Delsarte–Yudin and Cohn–Woo three-point bounds for 43 axes on ℝP⁸ with the Yukawa repulsion exp(−2.5r)/r

N = 43 undirected axes in ℝ⁹ act as classical particles. Two at an angle θ have the distance r = sin θ. The energy E sums exp(−2.5r)/r over all 903 pairs, and E₀ is its minimum.

Bounds are rounded outwards (lower ones down, upper ones up). The percentages that pairs and triples leave or close come from the printed bounds.

Write exp(−2.5r)/r as f(t), with t = cos²θ. The zonal polynomials of ℝP⁸ are P₁ = (9t − 1)/8, P₂ = (143t² − 66t + 3)/80, P₃ = (221t³ − 195t² + 39t − 1)/64, P₄ = (969t⁴ − 1292t³ + 510t² − 60t + 1)/128, … By the addition theorem, each structure factor S_k = 1 + (2/43) Σ_pairs P_k(t) is a sum of squares. For h = Σ c_k P_k,
E = 924.5 c₀ − 21.5 h(1) + Σ_pairs (f − h) + 21.5 Σ_(k≥1) c_k S_k,
so E₀ ≥ 924.5 c₀ − 21.5 h(1) if h ≤ f and c₁, c₂, … ≥ 0.

Where should h touch f? The uniform moments are ⟨t^j⟩ = 1/9, 1/33, … If S₁ to S_m vanished, a particle's 42 partners would have Σ t^j = 43⟨t^j⟩ − 1 = 34/9, 10/33, … up to j = m. Rule m, the Gauss or Radau quadrature for these sums, puts w partners at each root t of a polynomial. As f's derivatives are nonnegative, its Hermite interpolant there is an h ≤ f. Each has c_k ≥ 0, and proves E₀ ≥ 21.5 Σ w f. The last column is the rule's own 1 + Σ w P_(m+1)(t), which no real configuration can make negative. All entries are calculated from the unrounded t and w.
m | polynomial | t (w) | f(t) | lower bound | S_(m+1)
1 | 189t − 17 | 0.090 (42) | 0.09654 | 87.176 | 0.066
At m = 2 the rule needs w = −5.1 at t = 0. Rule 1 has S₃ = 1.7, S₄ = 0.62, S₅ = 1.1, S₆ = 0.99, S₇ = 0.96, and nothing negative up to k = 12, so by duality those degrees add nothing.

The tangent at t = 0.1 is, to 6 decimals,
h = 0.098369 + 0.184262(t − 0.1)
= 0.079943 + 0.184262t
= 0.100417 + 0.163789 P₁.
Here f − h = (t − 0.1)² f⁽²⁾(ξ)/2 ≥ 0, h(1) = 0.26421 and E₀ ≥ 87.15.

Rule 1 needs equiangular axes with Σ_z (x·z)(z·y) = (43/9) x·y. Among the 41 triangles on a pair, positive minus negative products of cosines would number (25/9)/√t = 9.262, so 25.131 would be positive, which isn't an integer. About one particle, each of its partners would see others at azimuthal cosines 0.231 (×25.131), −0.428 (×15.869), so (from the unrounded values) their structure factors on S⁷ would start 0, 0, 0.09, 0.06, 1.98, 1.62.

For three distinct particles x, y, z let u = x·y, v = x·z, p = y·z − uv and q = (1 − u²)(1 − v²). The zonal polynomials of the azimuths about x become Q₀ = 1, Q₁ = p, Q₂ = (8p² − q)/7, Q₃ = (10p³ − 3pq)/7, Q₄ = (40p⁴ − 20p²q + q²)/21, Q₅ = (56p⁵ − 40p³q + 5pq²)/21, … Averaged over triples, for i, j of the parity of k, M_k[i, j] = 41⟨u^i v^j Q_k⟩ + ⟨u^(i+j) (1 − u²)^k⟩ is positive semidefinite, by the same addition theorem, and the Gram determinant requires q ≥ p². A semidefinite program adds this up to total degree D, and interval arithmetic verifies its bound (D = 20 lost precision and is left out).
D | moments | nearest shells t (w) with w > 0.06, uncertified | lower bound | seconds
8 | 14 | 0.09 (42) | no gain | 0.1
12 | 33 | 0.09 (42) | no gain | 0.4
16 | 63 | 0.09 (42) | no gain | 0.6

The best of 1000 numerical descents has, numerically, 5 kinds of site (12 + 12 + 9 + 6 + 4), with t from 0.006 to 0.158. Its verified energy gives 87.176 ≤ E₀ ≤ 87.383. Random positions average 97.232, so the correlation energy (the amount that the upper bound saves) is 9.849. Pairs alone leave 2.1% of the correlation energy. Triples close 0% of that at D = 8, 0% at D = 12 and 0% at D = 16, leaving 2.1%.